A two-dimensional donor with Rashba coupling, in a Zeeman field

In effective atomic units, H = ½p² + 2(σ_xp_y − σ_yp_x) − 2σ_z − 1/r, with Pauli matrices σ. Enclose E, the lowest level with J_z = L_z + σ_z/2 = 3/2, in the 2D continuum.

Bounds, including intermediate ones, are rounded outwards (lower ones down, upper ones up), and each ε up to which W ≥ 0 is proved is rounded down. Gaps and percentages come from the printed numbers.

Without the attraction, H₀ has the lowest band ½p² − √((2p_y)² + (2p_x)² + 2²). At its minimum the spin makes an angle with the field whose cosine is 0.5, and the energy is E₀ = −2²/2 − 2²/8 = −2.5.

Absorbing the coupling into a matrix gauge field costs at most (4 + 4)/2, so the diamagnetic inequality gives E ≥ −2 − 4 − 2 = −8. Giving 0.13p² to the attraction puts its lowest level in this sector, n = 3/2, at −(2/9)/0.26. Then the band of H₀ − 0.13p² starts at −2²/1.48 − 0.74·2²/8 ≥ −3.0728. Together, E ≥ −3.9276. From above, the trial function r e^(−λr) with n, m, spin = 3/2, 1, ↑ has ⟨H⟩ = 0.5λ² − (2/3)λ − 2, and λ = 0.67 gives E ≤ −2.2222.

To prove E ≥ ε, show that H − ε has no negative eigenvalue. For a share t of the kinetic energy, write H − ε = [t(p² + λ²)/2 − 1/r] + W. The bracket is diagonal in the Sturmians, which are Coulomb functions with the common exponent λ and ⟨1/r⟩ = 1. Its entries are tλn − 1, with n = radial nodes + |m| + ½, so only the first few are negative. If W ≥ 0, then W ≥ WP(PWP)⁻¹PW for any projector P (Aronszajn), and with P on a few Sturmians that leaves a finite matrix. For one function φ, with w = ⟨s, Wφ⟩ on each Sturmian s, the determinant changes sign, so that one negative eigenvalue is lifted, if ⟨φ, Wφ⟩ + Σw²/(tλn − 1) < 0. Sturmians left out of a table have w = 0.

Take t = 0.23, λ = 2.5 and ε = −3.71. Then the band of H₀ − 0.115p² starts at −2²/1.54 − 0.77·2²/8 ≥ −2.98241. That is at least ε + tλ²/2 = −2.99125, so W ≥ 0. For the single Sturmian φ with n, m, spin = 3/2, 1, ↑,
  Wφ = [2.8875/r + 0.585 + 2(σ_xp_y − σ_yp_x) − 2σ_z]φ.
The table has each operator's element between s and φ at λ = 1. By scaling, w is their sum with the weights 0.585/2.5 = 0.234, 2 and −2/2.5 = −0.8, plus 2.8875 for s = φ.
s (n, m, spin) | overlap | σ_xp_y − σ_yp_x | σ_z | w | tλn − 1 | w²/(tλn − 1)
3/2, 1, ↑ | 3/2 | 0 | 3/2 | 2.0385 | −0.1375 | −30.222
5/2, 1, ↑ | −√3/2 | 0 | −√3/2 | 0.49017 | 0.4375 | 0.54918
5/2, 2, ↓ | 0 | √3 | 0 | 3.4641 | 0.4375 | 27.429
The last column and ⟨φ, Wφ⟩ = 2.0385 add up to −0.21 < 0. That lifts the bracket's only negative entry, so E ≥ −3.71.

A mixture φ = Σ c·s does better, at t = 0.28, λ = 1.8 and ε = −3.62. Then the band of H₀ − 0.14p² starts at −2²/1.44 − 0.72·2²/8 = −706/225. That covers ε + tλ²/2 = −3.1664. With ⟨X⟩ for ⟨s, Xφ⟩ at λ = 1.8,
  w = ⟨s, Wφ⟩ = 1.296·n·c + 2⟨1⟩ + 2⟨σ_xp_y − σ_yp_x⟩ − 2⟨σ_z⟩.
s (n, m, spin) | c | ⟨1⟩ | ⟨σ_xp_y − σ_yp_x⟩ | ⟨σ_z⟩ | w | tλn − 1 | w²/(tλn − 1)
3/2, 1, ↑ | 20 | 17.629 | −12.124 | 17.629 | 14.632 | −0.244 | −877.44
5/2, 1, ↑ | −2 | −12.400 | 0 | −12.400 | −6.4800 | 0.26 | 161.50
5/2, 2, ↓ | −7 | −9.7222 | 34.641 | 9.7222 | 7.7132 | 0.26 | 228.82
7/2, 1, ↑ | 0 | 1.5713 | 4.9497 | 1.5713 | 9.8994 | 0.764 | 128.27
7/2, 2, ↓ | 0 | 4.3479 | −4.4721 | −4.3479 | 8.4474 | 0.764 | 93.401
Here Σ cw = 251.6 and the last column sums to −265.4. Their total is negative, so E ≥ −3.62.

Now P takes all Sturmians with n ≤ N. The upper bound is Rayleigh–Ritz's in the same shells, with its own λ, and both are checked in interval arithmetic.
N | functions | λ | t | lower | upper | gap/binding | seconds, given λ
3/2 | 1 | 2.6 | 0.221 | −3.71 | −2.2 | 1.5 | 0.01
5/2 | 3 | 2.4 | 0.213 | −3.553 | −3.38 | 0.17 | 0.01
7/2 | 5 | 1.9 | 0.255 | −3.519 | −3.454 | 0.065 | 0.01
11/2 | 9 | 1.9 | 0.25 | −3.4961 | −3.4905 | 0.0056 | 0.009
15/2 | 13 | 2.5 | 0.194 | −3.49420 | −3.49376 | 4.4e-4 | 0.01
21/2 | 19 | 2.5 | 0.194 | −3.4940581 | −3.4940528 | 5.3e-6 | 0.01
29/2 | 27 | 2.5 | 0.19 | −3.494055885 | −3.494055861 | 2.4e-8 | 0.009
The binding energy obeys 0.994055861 ≤ E₀ − E ≤ 0.994055885, and relative gaps use its lower end. The earlier lower bounds fall short of the best upper one by 453% (diamagnetic inequality), 44% (shared kinetic energy), 22% (one-function projection) and 13% (mixture).

Perturbation theory from −2/9 adds −2 at first order, and −8 (|m| = 2) at second order. Its total, −10.22, is below the best lower bound by 677% of the binding energy.

At N = 15/2 and λ = 2.5, a small t leaves more Sturmians with tλn < 1, and a large t makes W ≥ 0 fail sooner:
t | 1/(tλ) | W ≥ 0 is proved up to ε = | lower
0.02 | 20.0 | −2.5934 | none found
0.05 | 8.00 | −2.7366 | −3.98
0.1 | 4.00 | −2.9848 | −3.4956
0.194 | 2.06 | −3.4907 | −3.49420
0.38 | 1.05 | −4.7234 | −4.73

The best Ritz function's moments (uncertified), with the first trial's in brackets, are ⟨1/r⟩ ≈ 1.26 (0.447), ⟨r⟩ ≈ 0.974 (2.99), ⟨σ_xp_y − σ_yp_x⟩ ≈ −1.89 (0) and ⟨σ_z⟩ ≈ 0.486 (1.00). The weights of abs(m) = 1 and 2 are 0.7428 and 0.2572.

Other levels, bounded the same way:
sector | level | lower | upper | level − E ≥ | ≤
J_z = 1/2 | 1 | −6.01399 | −6.01365 | −2.51994 | −2.51959
J_z = −1/2 | 1 | −4.77055 | −4.77054 | −1.27650 | −1.27648
J_z = −3/2 | 1 | −3.28333 | −3.28329 | 0.21072 | 0.21077

Varying a factor on the coupling:
factor | E₀ | binding at least | at most
0.3 | −2 | 0.26442 | 0.26445
0.7 | −2 | 0.63831 | 0.63837
1 | −2.5 | 0.99405 | 0.99406
1.4 | −4.175 | 1.25980 | 1.25981